Temple and Schur bounds for Fe₄ as a triangle with a dangling site

Sites 1, 2, 3 are Fe²⁺ (s = 2); site 4 is Fe³⁺ (s = 5/2). H = Σ J Sᵢ·Sⱼ over 4 bonds (model values, cm⁻¹):
J = 11 on 2–3
J = 10 on 1–2, 1–3, 3–4
Bound E(S), the lowest energy of total spin S, and find the ground state's spin.

Bounds are rounded outwards (lower ones down, upper ones up), and the squared elements w and the terms of Schur's sum are rounded up. Errors and differences come from the printed numbers.

With S(…) summing spins, H is H₀ = 10 S₁·S₂ + 10 S(1,2,4)·S₃ plus V = S₂·S₃. If S(1,2) and S(1,2,4) have spins a and b, H₀ has Kambe's levels ε = 5 a(a+1) − 5 b(b+1) + 5 S(S+1) − 90. Also S₂·S₃ ≥ −2×(2 + 1) = −6.

By Weyl, a sector's nth level is at least its nth ε − 6; ρ is this bound for n = 2. Its first Kambe state has ⟨H⟩ = η ≥ E, where each bond of V adds J × projection factors × the dot product of the groups it joins. V's squared elements w to other states follow from 6j symbols, and only nonzero ones are listed. Temple gives E ≥ η − Σw/(ρ − η) if η < ρ. The Schur complement gives E ≥ L if L < ρ and Σ w/(ε − 6 − L) ≤ η − L.

S = 5/2, 18 multiplets: (a, b) = (2, 9/2) at ε = −140, (1, 7/2) at −115, (3, 9/2) at −110, (2, 7/2) at −95, …
  η = −140 + 1×(2/9)×(−11) = −1282/9, between −142.44445 and −142.44444, and ρ = −121.
  To (1, 7/2) at −115: w < 2.9167
  To (3, 9/2) at −110: w < 1.5521
  To (2, 7/2) at −95: w < 0.38581
  To (3, 7/2) at −65: w < 0.035274
  Temple: E ≥ −142.44445 − 4.889884/21.44444 ≥ −142.673.
  Schur: L = −142.648 works, as 2.9167/21.648 + 1.5521/26.648 + 0.38581/41.648 + 0.035274/71.648 ≤ 0.13474 + 0.05825 + 0.00927 + 0.0005 = 0.20276 ≤ 0.20355.

S = 3/2, 15 multiplets: (a, b) = (1, 7/2) at ε = −140, (2, 7/2) at −120, (0, 5/2) at −115, (1, 5/2) at −105, …
  η = −140 + 1×(1/7)×(−9) = −989/7, between −141.2858 and −141.2857, and ρ = −126.
  To (2, 7/2) at −120: w < 3.858
  To (0, 5/2) at −115: w < 2.286
  To (1, 5/2) at −105: w < 0.2041
  To (2, 5/2) at −85: w < 0.1429
  Temple: E ≥ −141.2858 − 6.491/15.2857 ≥ −141.711.
  Schur: L = −141.653 works, as 3.858/15.653 + 2.286/20.653 + 0.2041/30.653 + 0.1429/50.653 ≤ 0.2465 + 0.1107 + 0.0067 + 0.0029 = 0.3668 ≤ 0.3672.

Diagonalization certifies −142.612419 ≤ E(5/2) ≤ −142.612418. Errors from that upper end, relative to η − E ≈ −142.44444 + 142.612418 = 0.167978, with Schur and Ritz keeping the lowest Kambe states exactly:
  Weyl: ≥ −146 (2017%)
  Temple: ≥ −142.673 (36%)
  1 state: ≥ −142.648 (21%), ≤ −142.44444 (100%)
  2 states: ≥ −142.6198 (4.4%), ≤ −142.553 (35%)
  3 states: ≥ −142.61296 (0.32%), ≤ −142.6063 (3.6%)
  5 states: ≥ −142.612467 (0.029%), ≤ −142.61157 (0.50%)
  9 states: ≥ −142.612419 (<0.01%), ≤ −142.612417 (<0.01%)
Second-order perturbation theory, −142.44444 − 2.9167/25 − 1.5521/30 − 0.38581/45 − 0.035274/75 ≈ −142.6219, is too low by 5.6% of η − E.

For other spins Weyl gives E(1/2) ≥ −136 from (0, 5/2), E(7/2) ≥ −136 from (3, 11/2), E(9/2) ≥ −116 from (4, 13/2), and no less for the rest. So S = 5/2 is lowest, by between −141.653 + 142.612418 = 0.959418 and −141.2857 + 142.612419 = 1.326719 cm⁻¹.